Saturation field of competing exchange on the stacked anisotropic triangular lattice, J = (−1, 0.5, 0.4)

Spins 1/2 sit on the infinite stacked anisotropic triangular lattice (identical layers directly above each other). Its 3D cell has one site (A), and A(0,1,0) is A shifted by (0,1,0) cells. Each cell's four bonds form three symmetry classes:
class 1, J₁ = −1: A–A(0,1,0), A–A(1,−1,0) (in a layer, making sheets)
class 2, J₂ = 0.5: A–A(1,0,0) (in a layer, making chains)
class 3, J₃ = 0.4: A–A(0,0,1) (between layers, making chains)
H = Σ J Sᵢ·Sⱼ − h Σ Sᶻᵢ counts each bond once, with ħ = 1. Bound h*, the least h at which the fully polarized state is a ground state.

Bounds are rounded outwards (lower ones down, upper ones up), and a tiny safety margin can shift even round values. Gaps come from the printed bounds.

Let p₁, p₂, p₃ average the singlet projector Π = 1/4 − S·S by class, and n average ν = 1/2 − Sᶻ. A cell's energy exceeds the polarized state's by 2p₁ − 0.5 p₂ − 0.4 p₃ + hn. Since 0 ≤ Πᵢⱼ ≤ νᵢ + νⱼ, and the antiferromagnetic couplings sum to 1.8 at A, h* ≤ 1.8.

Give a magnon, or one flipped spin, the amplitudes u = 1 on A, changing sign with each step along the third axis. A bond's Π is then (Δu)²/2, and by class Σ(Δu)² is 0, 0 and 4. So h* ≥ (0.4 × 4)/(2 × 1) = 4/5 = 0.8.

A search for compact bound states of two, three or four magnons found none that beats one magnon.

Spread the coefficients of 2p₁ − 0.5 p₂ − 0.4 p₃ + hn over a cluster to make an operator W, perhaps with added terms whose weights cancel over equivalent places. If W ≥ 0, then summing its symmetry copies shows that no state lies below the polarized one, so h* ≤ h. Here is one of 8 clusters tried with tuned weights, the best trade-off of bound and simplicity in its size range:
I, a class-3 bond with two of its 14 neighbours: A, A(0,0,1), A(−1,1,0), A(0,1,0)
The table has the best h at which a search by Newton's method certified each, to 0.001, with the number of free weights in brackets.
cluster | sites | equal weights | tuned weights | added pair terms | added three-site terms | gap relative to 0.800 | seconds
I | 4 | 1.153 | 0.801 (2) | none free | none free | 0.13% | 0.3

At h = 0.81, number the sites of I from 1 to 4 and share out these weights evenly:
Π, class 1, total 2: 2 over 1–3, 1–4
Π, class 2, total −0.5: −0.5 over 3–4
Π, class 3, total −0.4: −0.4 over 1–2
ν, total 0.81: 0.4 over 1; 0.4 over 2; 0.01 over 3, 4
With 1 to 4 flipped spins, W's lowest levels are 0.0025, 0.0050, 0.15, 0.81. Interval Cholesky factorization proves W ≥ 0.0024 outside the polarized state, where it vanishes, so h* ≤ 0.81. The table's 0.801 comes from a separate certificate at that h, with the weights tuned to seven decimals.

The best upper bound is the table's entry for I with tuned weights, whose certificate isn't printed. So 0.800 ≤ h* ≤ 0.801. The two sides are only 0.001 apart.